Combining N-representability conditions on a budget: the valence electrons of CN²⁺ at 1.85 Å

CN²⁺, with its nuclei 1.85 Å apart along z. We keep 7 electrons in 8 localized ROHF/cc-pVDZ orbitals of the doublet, and freeze the other 4. Filled in the mean field: 1 = s(N), 2 = πx(C–N), 3 = s(C). Half filled: 4 = py(N). Empty: 5 = pz(C), 6 = πx*(C–N), 7 = py(C), 8 = pz(N).

H = Σ h_pq E_pq + ½ Σ (pq|rs)(E_pq E_rs − δ_qr E_ps), where E_pq = a_p†a_q + b_p†b_q, and a and b annihilate up and down electrons. Our bounds are for this finite model, defined by these rounded integrals, with h_pq = h_qp, (pq|rs) = (qp|rs) = (rs|pq) and all others zero. Repulsion integrals under 15 were replaced by their mean field. All energies are in millihartree.
h11 = −4650, h22 = −3879, h33 = −3820, h44 = −4163, h55 = −3413, h66 = −3556, h77 = −3331, h88 = −4129, h13 = −108, h15 = 144, h18 = 190, h26 = 352, h35 = −288, h38 = 151, h47 = 104, h58 = 59
(11|11) = 705, (11|22) = 554, (11|33) = 312, (11|44) = 698, (11|55) = 316, (11|66) = 420, (11|77) = 293, (11|88) = 696, (22|22) = 509, (22|33) = 388, (22|44) = 532, (22|55) = 378, (22|66) = 446, (22|77) = 361, (22|88) = 535, (33|33) = 624, (33|44) = 297, (33|55) = 603, (33|66) = 500, (33|77) = 588, (33|88) = 310, (44|44) = 749, (44|55) = 301, (44|66) = 404, (44|77) = 286, (44|88) = 672, (55|55) = 631, (55|66) = 477, (55|77) = 554, (55|88) = 312, (66|66) = 487, (66|77) = 462, (66|88) = 411, (77|77) = 602, (77|88) = 290, (88|88) = 749
(12|12) = 94, (14|14) = 140, (15|15) = 25, (16|16) = 47, (18|18) = 139, (23|23) = 41, (24|24) = 25, (26|26) = 180, (28|28) = 26, (35|35) = 121, (36|36) = 82, (37|37) = 117, (38|38) = 24, (47|47) = 21, (48|48) = 38, (56|56) = 24, (57|57) = 31, (67|67) = 22, (68|68) = 17
(11|15) = −76, (11|18) = −26, (11|26) = −190, (11|35) = 60, (11|38) = −64, (11|47) = −68, (11|58) = 21, (22|15) = −37, (22|18) = −28, (22|26) = −92, (22|35) = 47, (22|38) = −23, (22|47) = −30, (22|58) = 17, (33|15) = 48, (33|18) = −54, (33|26) = 144, (33|35) = 21, (33|38) = 57, (33|47) = 43, (44|15) = −80, (44|26) = −185, (44|35) = 55, (44|38) = −61, (44|47) = −78, (44|58) = 20, (55|15) = 50, (55|18) = −55, (55|26) = 125, (55|38) = 51, (55|47) = 37, (66|18) = −30, (66|26) = 39, (66|35) = 18, (66|38) = 21, (77|15) = 42, (77|18) = −44, (77|26) = 128, (77|38) = 57, (77|47) = 46, (88|15) = −73, (88|26) = −180, (88|35) = 59, (88|38) = −70, (88|47) = −65, (88|58) = 19
(12|16) = −65, (12|56) = 19, (13|18) = −26, (13|35) = 24, (14|17) = −22, (14|45) = −26, (15|26) = 59, (15|38) = 19, (15|47) = 20, (18|26) = −19, (18|58) = −21, (23|36) = 56, (23|68) = 15, (24|46) = −17, (26|35) = −17, (26|38) = 56, (26|47) = 50, (28|68) = −15, (34|37) = 18, (35|58) = 16, (36|68) = 16, (37|78) = 23, (38|47) = 18

What is the best lower bound on the energy E of the lowest doublet that we can find, if the conditions that we add to P, Q and G may cost 6000 in all? The variational 2-RDM (two-electron reduced density matrix) lower bound, or bootstrap, is a semidefinite program. Its unknowns are the one- and two-body moments (expectation values), and it minimizes ⟨H⟩ under conditions that the true state meets. The moments that it finds, the minimizer, need not be those of any state. They can be taken real, and averaged over spin rotations and the changes of orbitals' signs that leave H unchanged. For an open shell, averaging over rotations makes the program smaller but the bound weaker. We start with the sum rules ⟨N⟩ = 7, ⟨E_pq N⟩ = 7⟨E_pq⟩ and ⟨S²⟩ = ¾, and with ⟨O†O⟩ ≥ 0 for every O that removes two electrons (the P condition), adds two (Q) or moves one (G).

For orbital 1, say, α1 = a1†a1, β1 = b1†b1, α1′ = 1 − α1, n1 = E11, q1 = n1 − 1, S1 is its spin, and z1 and s1 project on zero and single occupation. A configuration lists the number of electrons in each orbital. The upper bound comes from a truncated configuration-interaction (CI) trial state, here CISD (up to two electrons moved from 20211001), at −19616.716. Its main configurations, with their weights rounded down, are 20211001 71.5%, 20210002 18.0%, 20212000 3.9%, 20011021 1.1%, 20200012 0.71%, 21011101 0.52%. We build several such states with the help of full CI, which is affordable here, and pick one with a small error. Full CI also guides the search, by showing how much is left to gain. Numbers are computed in floating point unless they are called proved. Proved bounds are rounded outwards. Unproved energies and gains can be off by 1 in their last digit, as we round them so that they add up. Working uses the printed numbers, an expectation value given without working uses the unrounded moments, and a 0 may be a small number rounded.

P, Q and G give −19724.629, which leaves a gap of 107.913. We show a few of the moments, rounded, in units of 10⁻³. We mostly pick ones that differ a lot from the trial state's, or that a test below depends on.
moment | meaning | trial state | minimizer
n2 | electrons in πx(C–N) | 37 | 755
q8 | excess electrons in pz(N) | 143 | −203
z3 | s(C) empty | 26 | 97
S3·S8 | spin correlation of s(C) and pz(N) | −3 | −67
S5·S8 | spin correlation of pz(C) and pz(N) | −534 | −208
E62 | an electron from πx(C–N) to πx*(C–N) | 3 | −84
E83 | an electron from s(C) to pz(N) | −17 | −144
Against the trial state, the minimizer changes the terms of H that move no electrons by +137.95. Among the others, it saves most on moving an electron from πx(C–N) to πx*(C–N) (−89.83), then an electron from s(C) to pz(N) (−41.49).

Erdahl's T1 condition is ⟨O†O + OO†⟩ ≥ 0 for any sum O of products of three annihilators. The three-body terms cancel. T2 is like T1, but for products of a creator followed by two annihilators. The negative eigenvalues of the whole T1 matrix, over spin orbitals, add up to −2022 in those units, with most weight on products of the orbitals 378 (8%), 158 (6%), 358 (5%) and 368 (5%). Those of T2 add up to −10172, led by 3†38 (2%), 6†46 (2%), 6†26 (2%) and 3†15 (2%).

To find the numbered tests, we scan thousands of simple inequalities at the minimizer, and pick a few that it breaks, favouring short ones with a large estimated gain.

(1) X = β3′ + α8 − α3′ takes integer values, so X(X − 1) ≥ 0.
⟨½X(X − 1)⟩ = ⟨α3′ − α3′β3′ − α3′α8 + β3′α8⟩ = 117 − 97 − 91 + 47 = −24, which is impossible. The trial state gives 2.6.

(2) W = 2 S3·S8 + S3·S4 vanishes unless s(C) has an unpaired electron. If only orbital 8 has one too, W ≥ −3/2, and if only 4 has, W ≥ −¾. If both have, W is ¾ in the quartet and −¾ ± ½√3 in the doublets. So, rounding down, W ≥ −(13/8) s3.
⟨(13/8) s3 + 2 S3·S8 + S3·S4⟩ = (13/8)(40) + 2(−67) + (−49) = −118, which is impossible. The trial state gives 8.7.

(3) While s(C) holds one electron, the other orbitals have spin 0 or 1, to make ½ in all. Then S3·S = ½(S² + S3² − (S − S3)²) is ¾ or −¼. So S3·S ≥ −¼ s3.
⟨S3·S⟩ = ⟨¾ s3 + S1·S3 + S2·S3 + S3·S4 + S3·S5 + S3·S6 + S3·S7 + S3·S8⟩ = ¾(40) + (−5) + (−29) + (−49) + 22 + 5 + 14 + (−67) = −79
⟨¼ s3 + S3·S⟩ = ¼(40) + (−79) = −69, which is impossible. The trial state gives 2.5.

(4) The spin of s(C) can't pair fully with πx(C–N), py(N) and pz(N) at once. They have spin j ≤ 3/2, and its product with a spin ½ is at least −(j + 1)/2. So S3·(S2 + S4 + S8) ≥ −(5/4) s3.
⟨(5/4) s3 + S2·S3 + S3·S4 + S3·S8⟩ = (5/4)(40) + (−29) + (−49) + (−67) = −95, which is impossible. The trial state gives 5.9.

T2′ extends T2 by letting each of its two squares add its own single annihilators, on any of the same orbitals, to O. Braces limit O to some orbitals. Three sets in braces give the orbitals for each of O's three factors. Doublet or quartet limits O to that spin. We can ask that a few orbitals have a positive reduced density matrix, with only the electron numbers and spins that the other orbitals can complete. Its higher moments are new unknowns, shared with any other condition on those orbitals.
A condition's cost is its number of Lagrange multipliers: one for an equation or inequality, and r(r + 1)/2 for each spin block with r rows, which makes 6304 for P, Q and G. Its least eigenvalue is that of its matrix at the current minimizer, in the moments' units, with a row for each distinct product of operators. Its gain is the rise in the bound when we add it and solve again. A density matrix has a row for each allowed state. Higher moments are chosen to make the least eigenvalue as large as possible, even where kept conditions share them.
These are the candidates, each tried on its own. Some come from the tests. The others are of types drawn at random, with any orbitals picked from many choices for a large estimated gain, at this minimizer or at the one with another candidate added.
condition | cost | least eigenvalue | gain
(a) (4) alone | 1 | – | 4.257
(b) (2) alone | 1 | – | 3.249
(c) density matrix of {1,3,5,8} | 944 | −0.90 | 21.767
(d) quartet T1 | 1596 | −31 | 5.651
(e) T1 on {2,6}{1,3,7}{3,4,5,7,8} | 1678 | −25 | 6.133
(f) T2′ on {2,3,6}†{4,8}{2,3,4,6} | 1771 | −50 | 5.540
(g) density matrices of {2,4,6,7} and {2,4,6,8} | 1888 | −1.1 | 10.174
(h) T1 on {1,3,4,5,7,8} | 2695 | −35 | 8.817

Do the gains add? We try some pairs.
conditions | cost | sum of their gains | gain together
(a) and (c) | 945 | 26.024 | 23.208
(b) and (c) | 945 | 25.016 | 21.820
(b) and (h) | 2696 | 12.066 | 11.195
(c) and (h) | 3639 | 30.584 | 24.838
(d) and (g) | 3484 | 15.825 | 16.514
(d) and (h) | 4291 | 14.468 | 11.317
(e) and (f) | 3449 | 11.673 | 9.248
(e) and (g) | 3566 | 16.307 | 13.779
(e) and (h) | 4373 | 14.950 | 14.042
(f) and (g) | 3659 | 15.714 | 13.905
(f) and (h) | 4466 | 14.357 | 14.411
(g) and (h) | 4583 | 18.991 | 19.005
Of these pairs, (c) and (h) overlap most, by 5.746. (d) and (g) help each other most, by 0.689.

These are all the combinations that fit the budget and leave no room for another candidate.
conditions | cost | sum of their gains | gain together
(a), (b), (c), (d), (e) and (f) | 5991 | 46.597 | 29.252
(a), (b), (c), (d) and (g) | 4430 | 45.098 | 34.944
(a), (b), (c), (d) and (h) | 5237 | 43.741 | 27.144
(a), (b), (c), (e) and (g) | 4512 | 45.580 | 35.130
(a), (b), (c), (e) and (h) | 5319 | 44.223 | 29.327
(a), (b), (c), (f) and (g) | 4605 | 44.987 | 33.690
(a), (b), (c), (f) and (h) | 5412 | 43.630 | 28.985
(a), (b), (c), (g) and (h) | 5529 | 48.264 | 36.605
(a), (b), (d), (e) and (g) | 5164 | 29.464 | 20.951
(a), (b), (d), (e) and (h) | 5971 | 28.107 | 17.163
(a), (b), (d), (f) and (g) | 5257 | 28.871 | 19.166
(a), (b), (e), (f) and (g) | 5339 | 29.353 | 17.513
We keep (a), (b), (c), (g) and (h). Adding up the separate gains would have made the same choice.

The gap is now 71.308. What is still wrong with the minimizer?
moment | meaning | trial state | minimizer
n2 | electrons in πx(C–N) | 37 | 672
z1 | s(N) empty | 10 | 32
S5·S8 | spin correlation of pz(C) and pz(N) | −534 | −208
E62 | an electron from πx(C–N) to πx*(C–N) | 3 | −63
E41E54 | electrons from s(N) to py(N) and from py(N) to pz(C) | 54 | 138
Against the trial state, the minimizer changes the terms of H that move no electrons by +111.05. Among the others, it saves most on moving an electron from πx(C–N) to πx*(C–N) (−82.03).

The negative eigenvalues of T1 add up to −400, led by 126 (8%), 378 (8%), 125 (7%) and 128 (6%). Those of T2 add up to −2898, led by 3†23 (3%), 5†45 (3%), 5†58 (3%) and 1†14 (2%).

(5) This tests the amplitude for moving an electron from s(N) to pz(C) with the T2 operators u = b1†a1b4, v = b1†a4b5 and w = a5†a1a4, writing (u,v) for ⟨u†v + vu†⟩.
(u,u) = ⟨α1β1′β4 + α1′β1β4′⟩ = ⟨α1′ − α1′β1′ − α1′β4 + β1′β4⟩ = 39 − 32 − 22 + 19 = 4
(v,v) = ⟨β1′α4β5 + β1α4′β5′⟩ = ⟨1 − β1′ − α4 − β5 + β1′α4 + β1′β5 + α4β5⟩ = 1000 − 39 − 442 − 294 + 22 + 17 + 199 = 463
(w,w) = ⟨α1α4α5′ + α1′α4′α5⟩ = ⟨α4 − α1′α4 + α1′α5 − α4α5⟩ = 442 − 19 + 17 − 63 = 377
(u,v) = ⟨a4†b5†b4a1⟩ = 48
(u,w) = ⟨a5†b4†b1a4⟩ = 48
(v,w) = ⟨−a5†b5†b1a1⟩ = 12
For O = 10u − v − w, (O,O) = 100(4) + 463 + 377 − 20(48) − 20(48) + 2(12) = −656, which is impossible. The trial state gives 508.

Leaving out each addition in turn would lose 0.552, 0.000, 14.603, 10.379 and 2.915. So (2) could now be dropped. For comparison, P, Q and G would leave 86.571 with all of T1 at a cost of 15792, or 35.472 with all of T2′ at a cost of 164856.

For the member of the multiplet with Sz = S, which S₊ annihilates, instead of the average over rotations, P, Q and G alone would cost 18200 and leave an energy gap of 86.512.

For the conditions that we kept, the Lagrange multipliers write H as a constant plus terms with nonnegative expectation values (a sum-of-squares certificate, too long to print). Rounding them and the trial state, checking in exact arithmetic and rounding the result outwards proves −19688.025 ≤ E ≤ −19616.715.
Evaluating the certificate in the trial state shows where the remaining gap is, rounded so as to add up: 6.664 in P, 15.260 in Q, 31.239 in G, 0.177 in (4), 6.505 in the density matrix of {1,3,5,8}, 2.084 in the density matrices of {2,4,6,7} and {2,4,6,8} and 9.379 in T1 on {1,3,4,5,7,8}. The other condition has under 0.001. Full CI gives −19636.896, so 20.180 of the gap is the trial state's own error.